Three lower bounds compared for a sum of exponentials

(a) A particle in three dimensions has H = −∇² + V with V = −60e^(−r) + 6e^(−3r) (ħ²/2m = 1). E₀ is its lowest energy. Bound E₀ by a solvable potential, by a factorization and by Temple's inequality.
(b) As in (a), with V = −60e^(−r) + 10e^(−3r).

Bounds are rounded outwards (lower ones down, upper ones up), and energy variances are rounded up. Gaps, percentages and ratios of misses come from the rounded numbers as printed.

(a) The ground state has no node, so work among s states. On u = rψ, with u(0) = 0, H acts as −u″ + Vu. Put z = 1 − e^(−r) ∈ (0, 1), so that z′ = 1 − z and V = −54 + 42z + 18z² − 6z³.

The Hulthén potential V₀ = −5/z has levels eₙ = −(5 + (n + 1)²)²/(2n + 2)² while (n + 1)² < 5, and a continuum from −5. Since
  z(V − V₀ + 70/3) = 5 − 92z/3 + 42z² + 18z³ − 6z⁴ = z(z − 1/3)²(14 − 6z) + 52(z − 145/468)² + 35/4212 ≥ 0
min–max gives E₀ ≥ −9 − 70/3 = −97/3.

For real W(r), integrating ‖u′ + Wu‖² by parts gives H = A†A + U, with A = d/dr + W and U = V + W′ − W² (it is enough to treat u that vanish near r = 0). As A†A ≥ 0, E₀ ≥ inf U, and a number lies under U if the difference can be written with no negative term. With W = a/z + bz, U = −(a² + a)/z² + a/z − 2ab + b − 54 + (42 − b)z + (18 − b²)z² − 6z³, and inf U is largest near a = −0.718 and b = 6.29. For W = 6z − 2/(3z),
  W′ = 2/(3z²) − 2/(3z) + 6 − 6z and W² = 4/(9z²) − 8 + 36z²
  U = 2/(9z²) − 2/(3z) − 40 + 36z − 18z² − 6z³
  z²(U + 95/3) = 2/9 − 2z/3 − 25z²/3 + 36z³ − 18z⁴ − 6z⁵ = (z − 1/5)²[z(1 − z)(132/5 + 6z) + 42z/25 + 718/375] + (9/5)(z − 64/225)² ≥ 0
so E₀ ≥ −95/3 > −31.7.

Let E₁ be the bottom of the rest of the spectrum in this sector. The Hulthén potential V₀ = −13/z has levels eₙ = −(13 + (n + 1)²)²/(2n + 2)² while (n + 1)² < 13, and a continuum from −13. Since
  z(V − V₀ + 7/2) = 13 − 101z/2 + 42z² + 18z³ − 6z⁴ = (z − 1/2)²[z(12 − 6z) + 95/2] + 8(z − 3/8)² ≥ 0
min–max gives E₁ ≥ −289/16 − 7/2 = −345/16 > −65/3. If E₁ ≥ ρ, then (H − E₀)(H − ρ) ≥ 0, so a state of mean energy η < ρ and variance σ² gives Temple's bounds η − σ²/(ρ − η) ≤ E₀ ≤ η.

For u = φ = z e^(−3r/2), (H + 241/4)u = (4/z + 42z + 18z² − 6z³)φ. Averaging over the normalized φ², ⟨zⁿ⁺¹⟩/⟨zⁿ⟩ = (n + 3)/(n + 6), so ⟨1/z²⟩ = 10, ⟨1/z⟩ = 5/2, ⟨z⟩ = 1/2, ⟨z²⟩ = 2/7, ⟨z³⟩ = 5/28, ⟨z⁴⟩ = 5/42, ⟨z⁵⟩ = 1/12 and ⟨z⁶⟩ = 2/33. Then
  (u, (H + 241/4)u) = ⟨4/z + 42z + 18z² − 6z³⟩ = 10 + 21 + 36/7 − 15/14 = 491/14
  ‖(H + 241/4)u‖² = ⟨16/z² + 336 + 144z + 1716z² + 1512z³ − 180z⁴ − 216z⁵ + 36z⁶⟩ = 160 + 336 + 72 + 3432/7 + 270 − 150/7 − 18 + 24/11 = 99410/77
so η = −241/4 + 491/14 = −705/28 and σ² = 99410/77 − (491/14)² < 61.1. Thus E₀ ≥ −705/28 − 61.1/(−65/3 + 705/28) > −42.6.

So −31.7 ≤ E₀ ≤ −25.1, a gap of 25% of the zero-point energy (25.9). Numerically (uncertified) E₀ ≈ −28.09. On the same scale the lower bounds −32.4, −31.7 and −42.6 miss it by 17%, 14% and 56%, and the upper by 12%. Here the factorization comes 4.31/3.61 ≈ 1.2 times closer than the solvable potential.

(b) Put z = 1 − e^(−r) ∈ (0, 1), so that z′ = 1 − z and V = −50 + 30z + 30z² − 10z³.

The Hulthén potential V₀ = −5/z has levels eₙ = −(5 + (n + 1)²)²/(2n + 2)² while (n + 1)² < 5, and a continuum from −5. Since
  z(V − V₀ + 200/9) = 5 − 250z/9 + 30z² + 30z³ − 10z⁴ = (z − 1/3)²[z(70/3 − 10z) + 400/9] + (20/9)(z − 1/6)² ≥ 0
min–max gives E₀ ≥ −9 − 200/9 = −281/9.

With W = a/z + bz, U = −(a² + a)/z² + a/z − 2ab + b − 50 + (30 − b)z + (30 − b²)z² − 10z³, and inf U is largest near a = −0.742 and b = 6.16. For W = 6z − 2/(3z),
  W′ = 2/(3z²) − 2/(3z) + 6 − 6z and W² = 4/(9z²) − 8 + 36z²
  U = 2/(9z²) − 2/(3z) − 36 + 24z − 6z² − 10z³
  z²(U + 1439/48) = 2/9 − 2z/3 − 289z²/48 + 24z³ − 6z⁴ − 10z⁵ = (z − 1/4)²[(1 − z)(15/8 + 21z + 10z²) + 613/384] + (97/128)(z − 1/12)² ≥ 0
so E₀ ≥ −1439/48 > −29.98.

The Hulthén potential V₀ = −13/z has levels eₙ = −(13 + (n + 1)²)²/(2n + 2)² while (n + 1)² < 13, and a continuum from −13. Since
  z(V − V₀ + 3) = 13 − 47z + 30z² + 30z³ − 10z⁴ = (z − 1/2)²[z(20 − 10z) + 52] + z²/2 ≥ 0
min–max gives E₁ ≥ −289/16 − 3 = −337/16 > −64/3.

For u = (1 + 7z/2)φ with φ = z e^(−3r), (H + 27)u = (24 − 138z + 135z² + 95z³ − 35z⁴)φ. Averaging over the normalized φ², ⟨zⁿ⁺¹⟩/⟨zⁿ⟩ = (n + 3)/(n + 9), so ⟨z⟩ = 1/3, ⟨z²⟩ = 2/15, ⟨z³⟩ = 2/33, ⟨z⁴⟩ = 1/33, ⟨z⁵⟩ = 7/429, ⟨z⁶⟩ = 4/429, ⟨z⁷⟩ = 4/715 and ⟨z⁸⟩ = 1/286. Then
  ‖u‖² = ⟨1 + 7z + 49z²/4⟩ = 1 + 7/3 + 49/30 = 149/30
  (u, (H + 27)u) = ⟨24 − 54z − 348z² + 1135z³/2 + 595z⁴/2 − 245z⁵/2⟩ = 24 − 18 − 232/5 + 1135/33 + 595/66 − 1715/858 = 197/195
  ‖(H + 27)u‖² = ⟨576 − 6624z + 25524z² − 32700z³ − 9675z⁴ + 35310z⁵ − 425z⁶ − 6650z⁷ + 1225z⁸⟩ = 576 − 2208 + 17016/5 − 21800/11 − 3225/11 + 7490/13 − 1700/429 − 5320/143 + 1225/286 = 152173/4290
so η = −27 + (197/195)/(149/30) = −51905/1937 and σ² = (152173/4290)/(149/30) − (394/1937)² < 7.11. Thus E₀ ≥ −51905/1937 − 7.11/(−64/3 + 51905/1937) > −28.10.

So −28.10 ≤ E₀ ≤ −26.79, a gap of 5.7% of the zero-point energy (23.0). Numerically (uncertified) E₀ ≈ −27.017. On the same scale the lower bounds −31.23, −29.98 and −28.10 miss it by 18%, 13% and 4.7%, and the upper by 0.99%. Here Temple's inequality comes 2.963/1.083 ≈ 2.7 times closer than the factorization.